Anticommuting sets for an Ising model with transverse fields on some sites on the complete bipartite graph of 2 + 3 sites

Each site has a spin ½ with Pauli matrices X, Y, Z, and a string is a product of these. Enclose the lowest eigenvalue E₀ of
  (a) H = −3Z₁Z₃ − 3Z₁Z₄ − 3Z₁Z₅ − 3Z₂Z₃ − 3Z₂Z₄ − 3Z₂Z₅ − 4X₁
  (b) H = Z₁Z₃ + Z₁Z₄ + Z₁Z₅ + Z₂Z₃ + Z₂Z₄ + Z₂Z₅ − 2X₂ − X₅
  (c) H = −4Z₁Z₃ − 4Z₁Z₄ − 4Z₁Z₅ − 4Z₂Z₃ − 4Z₂Z₄ − 4Z₂Z₅ − 3X₂ − X₄ − 3X₅

Bounds are rounded outwards (lower ones down, upper ones up). Percentages come from the rounded numbers as printed.

(a) Giving each term its own lowest eigenvalue, E₀ ≥ −22. These terms anticommute:
  Z₁Z₃ with X₁
  Z₁Z₄ with X₁
  Z₁Z₅ with X₁
A sum Σ aP of mutually anticommuting strings squares to Σ a², so it is at least −√(Σ a²). Splitting the terms into such groups,
  −4X₁ − 3Z₁Z₃ ≥ −√(16 + 9) = −5
  −3Z₂Z₃ − 3Z₁Z₄ − 3Z₂Z₄ − 3Z₁Z₅ − 3Z₂Z₅ ≥ −15 (term by term)
and E₀ ≥ −20.

Putting a = ⟨P⟩ gives Σ⟨P⟩² ≤ 1 on any such set. These inequalities can be added with weights, even where the sets overlap. The weighted sets
  1 × {Z₁Z₃, X₁}
  1 × {Z₂Z₃}
  1 × {Z₁Z₄, X₁}
  1 × {Z₂Z₄}
  1 × {Z₁Z₅, X₁}
  1 × {Z₂Z₅}
add up to ⟨Z₁Z₃⟩² + ⟨Z₁Z₄⟩² + ⟨Z₁Z₅⟩² + ⟨Z₂Z₃⟩² + ⟨Z₂Z₄⟩² + ⟨Z₂Z₅⟩² + 3⟨X₁⟩² ≤ 6. By Cauchy–Schwarz, with each squared coupling divided by its coefficient in that sum,
  ⟨H⟩² ≤ 6·(9 + 9 + 9 + 9 + 9 + 9 + 16/3) = 356,
so E₀ ≥ −2√89 ≥ −18.8680.

For an upper bound, take these blocks side by side (unnormalized, with Z = 1 on ↑):
  |↑↓⟩ + 5|↓↓⟩ on sites 1 and 3, with ⟨X₁⟩ = 5/13, ⟨Z₁⟩ = −12/13, ⟨Z₃⟩ = −1, ⟨Z₁Z₃⟩ = 12/13
  |↓↓↓⟩ on sites 2, 4 and 5, with ⟨Z₂⟩ = ⟨Z₄⟩ = ⟨Z₅⟩ = −1, ⟨Z₂Z₄⟩ = ⟨Z₂Z₅⟩ = 1
A term's mean is the product of its parts' means in the blocks. This gives ⟨H⟩ = −3·(12/13) − 3·(−12/13)·(−1) − 3·(−12/13)·(−1) − 3·(−1)·(−1) − 3 − 3 − 4·(5/13) = −245/13 ≤ −18.8461.

Hence −18.8680 ≤ E₀ ≤ −18.8461, a gap of 0.12% of the trial energy's depth below the spectrum's mean (at 0). Numerically (uncertified) E₀ ≈ −18.8489, so the lower bound has 87% of the slack.

(b) Term by term, E₀ ≥ −9. These terms anticommute:
  Z₁Z₅ with X₅
  Z₂Z₃ with X₂
  Z₂Z₄ with X₂
  Z₂Z₅ with X₂, X₅
Grouping the terms,
  −2X₂ + Z₂Z₃ ≥ −√(4 + 1) = −√5
  −X₅ + Z₁Z₅ ≥ −√(1 + 1) = −√2
  Z₁Z₃ + Z₁Z₄ + Z₂Z₄ + Z₂Z₅ ≥ −4 (term by term)
and E₀ ≥ −4 − √2 − √5 ≥ −7.6503.

The weighted sets
  3 × {Z₁Z₃}
  4 × {Z₂Z₃, X₂}
  3 × {Z₁Z₄}
  4 × {Z₂Z₄, X₂}
  4 × {Z₁Z₅, X₅}
  3 × {Z₂Z₅, X₂}
  1 × {Z₂Z₅, X₅}
add up to 3⟨Z₁Z₃⟩² + 3⟨Z₁Z₄⟩² + 4⟨Z₁Z₅⟩² + 4⟨Z₂Z₃⟩² + 4⟨Z₂Z₄⟩² + 4⟨Z₂Z₅⟩² + 11⟨X₂⟩² + 5⟨X₅⟩² ≤ 22. By Cauchy–Schwarz,
  ⟨H⟩² ≤ 22·(1/3 + 1/3 + 1/4 + 1/4 + 1/4 + 1/4 + 4/11 + 1/5) = 736/15,
so E₀ ≥ −7.0048.

For an upper bound, take these blocks side by side:
  |↑↑⟩ + 4|↑↓⟩ on sites 1 and 5, with ⟨Z₁⟩ = 1, ⟨X₅⟩ = 8/17, ⟨Z₅⟩ = ⟨Z₁Z₅⟩ = −15/17
  3|↑↓↓⟩ + |↓↓↓⟩ on sites 2, 3 and 4, with ⟨X₂⟩ = 3/5, ⟨Z₂⟩ = 4/5, ⟨Z₃⟩ = ⟨Z₄⟩ = −1, ⟨Z₂Z₃⟩ = ⟨Z₂Z₄⟩ = −4/5
This gives ⟨H⟩ = −1 − 1 − 15/17 − 4/5 − 4/5 + (4/5)·(−15/17) − 2·(3/5) − 8/17 = −583/85 ≤ −6.8588.

Hence −7.0048 ≤ E₀ ≤ −6.8588, a gap of 2.1% of the trial energy's depth below the spectrum's mean (at 0). Numerically E₀ ≈ −6.8709, so the lower bound has 92% of the slack.

(c) Term by term, E₀ ≥ −31. These terms anticommute:
  Z₁Z₄ with X₄
  Z₁Z₅ with X₅
  Z₂Z₃ with X₂
  Z₂Z₄ with X₂, X₄
  Z₂Z₅ with X₂, X₅
Grouping the terms,
  −3X₂ − 4Z₂Z₃ ≥ −√(9 + 16) = −5
  −X₄ − 4Z₁Z₄ ≥ −√(1 + 16) = −√17
  −3X₅ − 4Z₁Z₅ ≥ −√(9 + 16) = −5
  −4Z₁Z₃ − 4Z₂Z₄ − 4Z₂Z₅ ≥ −12 (term by term)
and E₀ ≥ −22 − √17 ≥ −26.1232.

The weighted sets
  1 × {Z₁Z₃}
  1 × {Z₂Z₃, X₂}
  1 × {Z₁Z₄, X₄}
  1 × {Z₂Z₄, X₂}
  1 × {Z₁Z₅, X₅}
  1 × {Z₂Z₅, X₅}
add up to ⟨Z₁Z₃⟩² + ⟨Z₁Z₄⟩² + ⟨Z₁Z₅⟩² + ⟨Z₂Z₃⟩² + ⟨Z₂Z₄⟩² + ⟨Z₂Z₅⟩² + 2⟨X₂⟩² + ⟨X₄⟩² + 2⟨X₅⟩² ≤ 6. By Cauchy–Schwarz,
  ⟨H⟩² ≤ 6·(16 + 16 + 16 + 16 + 16 + 16 + 9/2 + 1 + 9/2) = 636,
so E₀ ≥ −2√159 ≥ −25.2191.

For an upper bound, take these blocks side by side:
  |↓↑⟩ + 5|↓↓⟩ on sites 1 and 5, with ⟨Z₁⟩ = −1, ⟨X₅⟩ = 5/13, ⟨Z₅⟩ = −12/13, ⟨Z₁Z₅⟩ = 12/13
  |↑↓↓⟩ + 7|↓↓↓⟩ on sites 2, 3 and 4, with ⟨X₂⟩ = 7/25, ⟨Z₂⟩ = −24/25, ⟨Z₃⟩ = ⟨Z₄⟩ = −1, ⟨X₄⟩ = 0, ⟨Z₂Z₃⟩ = ⟨Z₂Z₄⟩ = 24/25
This gives ⟨H⟩ = −4·(−1)·(−1) − 4·(−1)·(−1) − 4·(12/13) − 4·(24/25) − 4·(24/25) − 4·(−24/25)·(−12/13) − 3·(7/25) − 3·(5/13) = −8096/325 ≤ −24.9107.

Hence −25.2191 ≤ E₀ ≤ −24.9107, a gap of 1.2% of the trial energy's depth below the spectrum's mean (at 0). Numerically E₀ ≈ −24.9899, so the lower bound has 74% of the slack.